The magnetization curve of the spin-(½, 5/2) Heisenberg dimerized J₁–J₂ chain

Each cell n ∈ ℤ has spins aₙ and bₙ of lengths ½ and 5/2 (ħ = 1), and

H = H₀ − h Sᶻ_total, with H₀ = Σₙ [aₙ·bₙ − 2 bₙ·aₙ₊₁ + 2 (aₙ·aₙ₊₁ + bₙ·bₙ₊₁)].

Bound M, the ground state's Sᶻ per cell, for h ≥ 0.

Bounds on energies, M and h are rounded outwards (lower ones down, upper ones up). Widths come from the printed bounds.

Let e(h) be the ground-state energy per cell. At h = 12, the translates of

K = a₂·b₂ + 0.25 b₁·a₂ − 2.25 b₂·a₃ + 2 a₂·a₃ + 2 b₁·b₂ − 6 aᶻ₂ − 6 aᶻ₃ − 6 bᶻ₁ − 6 bᶻ₂

add up to H. The lowest sectors of K begin at −29.267 for total Sᶻ = 2 (16 states), −30.7193 for 3 (12), −30.438 for 4 (8) and −28.303 for 5 (4). So e(12) ≥ −30.720.

Below, L ≤ e comes in the same way from clusters of up to six spins, with the best added operator that cancels between translates. These are separate certificates, which are not printed, and L(12) = −29.866 improves on the bound from K. A matrix-product state with ⟨H₀⟩ ≤ ε and magnetization m (both rounded safely) gives e ≤ U = ε − hm, rounded up. Reversing all spins shows that M ≥ 0 for h > 0. A ground state at h is a trial state at h′, so (h′ − h)M ≤ U(h) − L(h′), and the best h′ on each side gives the last column. A cluster certificate proves M = 3 for h > 20.105.

h | ε | m | U | L | proved M
0 | −18.6578 | 0 | −18.6578 | −19.249 | within ±0.38
2 | −18.3743 | 0.2696 | −18.9135 | −19.411 | 0 to 0.66
4 | −17.439 | 0.5805 | −19.761 | −20.221 | 0.17 to 0.99
6 | −15.8541 | 0.8976 | −21.2397 | −21.725 | 0.50 to 1.31
8 | −13.6742 | 1.2092 | −23.3478 | −23.858 | 0.81 to 1.62
10 | −10.9694 | 1.5099 | −26.0684 | −26.572 | 1.10 to 1.90
12 | −7.786 | 1.7995 | −29.38 | −29.866 | 1.40 to 2.19
14 | −4.1328 | 2.0806 | −33.2612 | −33.743 | 1.69 to 2.43
16 | 0.0169 | 2.3573 | −37.6999 | −38.113 | 1.97 to 2.63
18 | 4.7357 | 2.6348 | −42.6907 | −42.952 | 2.28 to 2.80
20 | 10.7264 | 2.9489 | −48.2516 | −48.285 | 2.64 to 2.9992
22 | 11.75 | 3 | −54.25 | −54.25 | 3

The trial magnetization rises at every step of this grid until it saturates.

At h = 10, the rows 8 and 12 give (−23.858 + 26.0684)/2 ≤ M ≤ (−26.0684 + 29.866)/2. That interval depends on the cluster (a run of sites in the order a₁, b₁, a₂, …) as follows.

best of up to three clusters of each length, by the sum of both L | L(8) | L(12) | M(10) | width, as a part of saturation | time
a₁…b₂ | −25.264 | −30.719 | 0.40 to 2.33 | 64% | 0.2 s
b₁…b₃ | −23.923 | −29.883 | 1.07 to 1.91 | 28% | 3 s
first table (up to 6 spins) | −23.858 | −29.866 | 1.10 to 1.90 | 27% | 12 s

The rounded table can't prove an exactly flat plateau, but it limits how wide one can be. A state of magnetization M has ⟨H₀⟩ ≥ L + hM for every row of the first table. To be a ground state it must lie at or below every trial energy, which is possible only between the fields listed here for chosen values of M.

M | ⟨H₀⟩ ≥ | lowest h | highest h
0 | −19.249 | 0 | (−17.439 + 19.249)/0.5805 ≤ 3.12
1 | −15.725 | (−15.725 + 17.439)/(1 − 0.5805) ≥ 4.08 | (−10.9694 + 15.725)/(1.5099 − 1) ≤ 9.33
2 | −5.743 | (−5.743 + 10.9694)/(2 − 1.5099) ≥ 10.66 | (0.0169 + 5.743)/(2.3573 − 2) ≤ 16.13